Extinction rate of a population with infection and triplet annihilation

Each site of an infinite chain is empty (0) or holds a particle (1). Strings of adjacent sites change as follows:
1 → 0 at rate 1
10 → 11 and 01 → 11 at rate 0.5 each
111 → 000 at rate 0.5
Bound the gap α above the empty state: the supremum of the rates at which the mean particle number decays exponentially from every finite start.

Bounds are rounded outwards (lower ones down, upper ones up). The percentage width comes from the printed bounds.

Let [w] count the occurrences of a pattern w, with * for any site, and let a prime denote the expected rate of change. Empty sites can be eliminated, as in [10] = [1] − [11]. Then
[1]′ = −[11] − 1.5[111]
[11]′ = [1] − 3[11] + [1*1] − 2[111] − [1111]
[1*1]′ = [11] − 2[1*1] − 1.5[111] + [1**1] − 0.5[1*11] − 0.5[11*1] − [1111] − 0.5[1*111] − 0.5[111*1]
[111]′ = [11] + [1*1] − 5.5[111] + 0.5[1*11] + 0.5[11*1] − 2[1111] − [11111]

Lower bounds. These equations need not close. It is enough to find a combination F, at least a multiple of the particle number, with F′ ≤ −γF in every finite configuration; then α ≥ γ.
- F = [1] has F′ = −[11] − 1.5[111]. On the configurations 1, 11, 101, 111, 1001, 1011, 1101, 1111, −F′/F is 0, 0.50, 0, 1.17, 0, 0.33, 0.33, 1.50. In general −F′ = [11] + 1.5[111] ≥ 0, which does not show decay.
- F = 50[1] − 19[11] = 31[1] + 19[01] has F′ = −19[1] + 7[11] − 19[1*1] − 37[111] + 19[1111]. On the configurations 1, 11, 101, 111, 1001, 1011, 1101, 1111, −F′/F is 0.38, 0.38, 0.57, 0.88, 0.38, 0.53, 0.53, 1.03. In general −F′ − 0.38F = 0.22[11] + 19[101] + 37[111] + 19[0111] ≥ 0, so α ≥ 0.38.
- F = 50[1] − 22[11] − 11[1*1] + 5[111] = 22[1] + 17[01] + 11[001] + 6[011] has F′ = −22[1] + 10[11] + 5[1*1] − 42[111] − 11[1**1] + 8[1*11] + 8[11*1] + 23[1111] + 5.5[1*111] + 5.5[111*1] − 5[11111]. On the configurations 1, 11, 101, 111, 1001, 1011, 1101, 1111, −F′/F is 0.44, 0.44, 0.44, 0.83, 0.55, 0.46, 0.46, 0.85. In general −F′ − 0.43F = 0.23[1] + 5.31[111] + 0.27[0010] + 26[0111] + 11[1001] + 2.73[1011] + 5.5[00111] + 3[01101] + 6[01111] + 2.5[11100] ≥ 0, so α ≥ 0.43.

Upper bounds. Ending the process once its particles span more than 3 sites only speeds the decay. The shapes 1, 11, 101, 111 then have the generator G = [[−2,1,0,0], [2,−3,0,1], [2,0,−4,1], [0,2,1,−4.5]]. The vector f = (30, 38, 26, 27) has −Gf = (22, 27, 17, 19.5) ≤ 0.734f, so α ≤ 0.734. Widths 2, 4, 6, 9, 12 with f optimized give 1.00, 0.611, 0.544, 0.5260, 0.52393 (the last in 4 s).

An F with F′ ≥ −γF likewise gives α ≤ γ. Linear programs over the patterns up to each length, verified in integers, give:
length | α ≥ | α ≤ | seconds
1 | none | 2.50 | 0.2
2 | 0.381 | 1.00 | 0.2
3 | 0.445 | 0.759 | 0.2
4 | 0.513 | 0.604 | 0.2
5 | 0.5213 | 0.557 | 0.3
6 | 0.52323 | 0.538 | 0.6
8 | 0.52365 | 0.5268 | 13

So 0.52365 ≤ α ≤ 0.52393, a width of 0.053% of the upper bound. Of the lengths tried, 2 is the first to prove exponential extinction.